Do 5dπ and 5gσ cross in KF²⁷⁺?

An electron in ℝ³ has H = −½Δ − 19/r_A − 9/r_B in atomic units, with A and B fixed R apart. In ξ = (r_A+r_B)/R and η = (r_B−r_A)/R, the level 5dπ has axial angular momentum m = 1, 2 nodes in ξ and one node in η, and 5gσ has m = 0, no node in ξ and 4 nodes in η (the names are those of the united atom). Are their energies E(R) ever equal?

Bounds are rounded outwards (lower ones down, upper ones up). The column "apart by at least" and the percentage come from the printed bounds.

5dπ starts from charge 28's 5d as −392/25 − 10.21R². 4pπ and 5dπ never cross, so at large R they end at −361/32 (n = 4 on A) and −361/50 (n = 5 on A), 5dπ with parabolic numbers n₁ = 2, n₂ = 1. There it is about −361/50 − 9/R + 135/(38R²).
5gσ starts from charge 28's 5g as −392/25 − 3.095R². 1sσ, 2pσ, 3dσ, 4fσ and 5gσ never cross, so at large R they end at −361/2 (n = 1 on A), −361/8 (n = 2 on A), −81/2 (n = 1 on B), −361/18 (n = 3 on A) and −361/32 (n = 4 on A), 5gσ with parabolic numbers n₁ = 0, n₂ = 3. There it is about −361/32 − 9/R − 162/(19R²).
These series put 5dπ lower at small R and 5gσ lower at large R.

With E = −2p²/R², 2r_Ar_B(H−E) is the sum of X = −∂(ξ²−1)∂ + m²/(ξ²−1) + p²(ξ²−1) − 28Rξ on ξ > 1 and Y = −∂(1−η²)∂ + m²/(1−η²) + p²(1−η²) − 10Rη on |η| < 1. 5dπ pairs X's third eigenvalue α with Y's second β, and 5gσ the lowest with the fifth. As α + β grows with p and vanishes at the level, a level is above a trial energy exactly when its α + β > 0 there. On Laguerre and Legendre series, X and Y are diagonal plus a sum of squares. Dropping the squares beyond a cut gives exact floors under α and β, and zeroing the coefficients beyond it gives ceilings.
At R = 0.18 and p = 0.506, 5dπ has α ≤ −6.21 and β ≤ 6.19, so α + β ≤ −0.02; 5gσ has α ≥ −20.12 and β ≥ 20.14, so α + β ≥ 0.02. So 5dπ < −2(0.506/0.18)² < 5gσ.
At R = 0.3 and p = 0.845, 5dπ has α ≥ −6.4 and β ≥ 6.5, so α + β ≥ 0.1; 5gσ has α ≤ −20.55 and β ≤ 20.42, so α + β ≤ −0.13. So 5gσ < −2(0.845/0.3)² < 5dπ.
Hence they cross between 0.18 and 0.3. At 0.3, cuts at N Laguerre and L Legendre terms give:
N | L | 5gσ | 5dπ | apart by at least | time
4 | 6 | [−16.2, −15.9] | [−18.8, −15.6] | overlap | 10 ms
5 | 6 | [−16.16, −15.96] | [−16.67, −15.71] | overlap | 10 ms
6 | 6 | [−16.16, −15.96] | [−15.72, −15.71] | 0.24 | 10 ms
6 | 8 | [−15.973, −15.972] | [−15.713, −15.712] | 0.259 | 10 ms

Bisecting [0.18, 0.3], with cuts that enclose each level to 1/30 of their difference before rounding:
R | 5dπ | 5gσ | lower | N, L (each the larger of the two levels')
0.25 | [−15.804, −15.803] | [−15.882, −15.880] | 5gσ | 7, 7
0.22 | [−15.8321, −15.8320] | [−15.8339, −15.8337] | 5gσ | 8, 8
0.2 | [−15.840, −15.839] | [−15.808, −15.806] | 5dπ | 8, 7
0.21 | [−15.837, −15.836] | [−15.820, −15.819] | 5dπ | 8, 8
0.215 | [−15.8349, −15.8347] | [−15.8268, −15.8267] | 5dπ | 8, 8
0.218 | [−15.8332, −15.8331] | [−15.8310, −15.8309] | 5dπ | 8, 8
0.219 | [−15.83264, −15.83262] | [−15.83237, −15.83236] | 5dπ | 9, 9
0.2195 | [−15.83235, −15.83233] | [−15.83310, −15.83308] | 5gσ | 8, 8
A crossing lies in [0.219, 0.2195], a range of 0.23%. The product RE falls as R grows, by the virial theorem, so the energy there is between 0.2195×(−15.833)/0.219 ≥ −15.870 and 0.219×(−15.832)/0.2195 ≤ −15.795, using long cuts for 5dπ's floor at 0.2195 and its ceiling at 0.219.

There, uncertified, 5dπ has kinetic energy 15.71, ⟨ξ⟩ = 4.48 and ⟨η⟩ = −0.05 in its eigenfunctions of X and Y, and 5gσ has 16.15, 7.25 and −0.03, so the slopes differ by 0.44/0.219 ≈ 2.0.

Since RE falls, on a stretch [x, y] the difference 5dπ − 5gσ is at least (y × 5dπ's floor at y − x × 5gσ's ceiling at x)/y:
on [0.542, 0.6], (0.542×16.7 − 0.6×14.6)/0.6 ≥ 0.485;
on [0.499, 0.542], (0.499×16.5 − 0.542×14.9)/0.542 ≥ 0.290;
on [0.466, 0.499], (0.466×16.4 − 0.499×15.1)/0.499 ≥ 0.215;
on [0.44, 0.466], (0.44×16.3 − 0.466×15.2)/0.466 ≥ 0.190;
on [0.419, 0.44], (0.419×16.2 − 0.44×15.3)/0.44 ≥ 0.126;
on [0.401, 0.419], (0.401×16.22 − 0.419×15.34)/0.419 ≥ 0.183;
on [0.386, 0.401], (0.386×16.18 − 0.401×15.41)/0.401 ≥ 0.164;
on [0.3, 0.3035], (0.3×15.97 − 0.3035×15.71)/0.3035 ≥ 0.0758.
With 11 more such stretches, not shown, that excludes a crossing from 0.3 to 0.6.